Sharing the kinetic energy among the terms of the potential r^(3/2) + r³

In the continuum in three dimensions, H = −∇² + V(r) (ħ = 1, mass ½), with V(r) = r^(3/2) + r³. Bound the lowest level E for ℓ = 0, ℓ = 1 and ℓ = 3 by splitting H into two one-term problems. Errors, in brackets, are relative to the kinetic energy.

Bounds are rounded outwards (lower ones down, upper ones up), and the scaled levels ε are rounded down. Errors come from the printed numbers.

Give each term a share x of T = −∇². The lowest level of a sum is at least the sum of the lowest levels, which by scaling are x^(3/7) ε for r^(3/2) and x^(3/5) ε for r³. Each ε is the level for coefficients of unit size. It depends on λ, where the centrifugal term is (λ² − ¼)/r². Validated node counts bound ε from below. The best shares make ⟨T⟩ equal in the pieces' own ground states. Next, λ²/r² can have its own shares y, so that a piece's kinetic part is proportional to x(−d²/dr² − 1/(4r²)) + yλ²/r², and its own λ is λ√(y/x). The best y make the pieces agree on ⟨1/r²⟩ too. Moments are uncertified, as is a piece's slack, which is its energy in the true state minus its lowest level. Errors are measured from the middle of the true level's interval.

For ℓ = 0, λ = 0.5, and the true level has 4.409057 < E < 4.409058, ⟨T⟩ ≈ 2.37 and ⟨1/r²⟩ ≈ 3.07. With ε = 2.70809 and 3.45056, equal shares give 2.012 + 2.277, or E ≥ 4.28 (5.4%), and ⟨T⟩ ≈ 1.72 and 2.73. Shares 0.287 and 0.713 give 1.58609 + 2.81672, or E ≥ 4.4028 (0.26%), with ⟨T⟩ ≈ 2.37 and 2.37, and ⟨1/r²⟩ ≈ 3.27 and 2.99. With both kinds of share:
term | x | y | own λ | ε | level | ⟨1/r²⟩ | share of slack
r^(3/2) | 0.27 | 0.326 | 0.54941 | 2.78717 | 1.59024 | 3.07 | 75%
r³ | 0.73 | 0.674 | 0.48044 | 3.3996 | 2.81463 | 3.07 | 25%
This sums to E ≥ 4.4048 (0.18%), so y removes 32% of the error. The radial function exp(−½(r/b)²) has ⟨H⟩ ≈ 1.5/b² + 1.27846b^(3/2) + 2.25676b³. At b = 0.794 that is 2.37931 + 0.90452 + 1.12966, so E ≤ 4.4135 (0.19%). The radial function exp(−½(r/b)^2.1) has ⟨H⟩ ≈ 1.626797/b² + 1.206523b^(3/2) + 1.986511b³. At b = 0.828 that is 2.372863 + 0.909036 + 1.127670, so E ≤ 4.40957 (0.022%).

For ℓ = 1, λ = 1.5, and the true level has 7.564600 < E < 7.564601, ⟨T⟩ ≈ 4.14 and ⟨1/r²⟩ ≈ 1.08. With ε = 4.25082 and 6.19185, equal shares give 3.158 + 4.085, or E ≥ 7.24 (7.8%), and ⟨T⟩ ≈ 2.71 and 4.90. Shares 0.238 and 0.762 give 2.29769 + 5.26009, or E ≥ 7.5577 (0.17%), with ⟨T⟩ ≈ 4.14 and 4.14, and ⟨1/r²⟩ ≈ 1.13 and 1.06. With both kinds of share:
term | x | y | own λ | ε | level | ⟨1/r²⟩
r^(3/2) | 0.21 | 0.261 | 1.6723 | 4.50654 | 2.30869 | 1.08
r³ | 0.79 | 0.739 | 1.4508 | 6.05133 | 5.25324 | 1.08
This sums to E ≥ 7.5619 (0.065%), so y removes 61% of the error. The radial function r exp(−½(r/b)^2.1) has ⟨H⟩ ≈ 2.7623715/b² + 1.782976b^(3/2) + 3.869888b³. At b = 0.816 that is 4.148602 + 1.314258 + 2.102659, so E ≤ 7.56552 (0.022%).

For ℓ = 3, λ = 3.5, and the true level has 14.307691 < E < 14.307692, ⟨T⟩ ≈ 7.99 and ⟨1/r²⟩ ≈ 0.499. With ε = 7.10007 and 12.2734, equal shares give 5.275 + 8.097, or E ≥ 13.37 (12%), and ⟨T⟩ ≈ 4.52 and 9.72. Shares 0.185 and 0.815 give 3.44503 + 10.85574, or E ≥ 14.3007 (0.088%), with ⟨T⟩ ≈ 7.98 and 7.99, and ⟨1/r²⟩ ≈ 0.514 and 0.496. With both kinds of share:
term | x | y | own λ | ε | level | ⟨1/r²⟩
r^(3/2) | 0.15 | 0.196 | 4.0008 | 7.78137 | 3.45106 | 0.499
r³ | 0.85 | 0.804 | 3.4040 | 11.9671 | 10.85526 | 0.499
This sums to E ≥ 14.3063 (0.017%), so y removes 80% of the error. The radial function r³ exp(−½(r/b)^2.2) has ⟨H⟩ ≈ 5.6917011/b² + 2.5458214b^(3/2) + 7.225917b³. At b = 0.844 that is 7.990192 + 1.973975 + 4.344305, so E ≤ 14.30848 (0.0099%).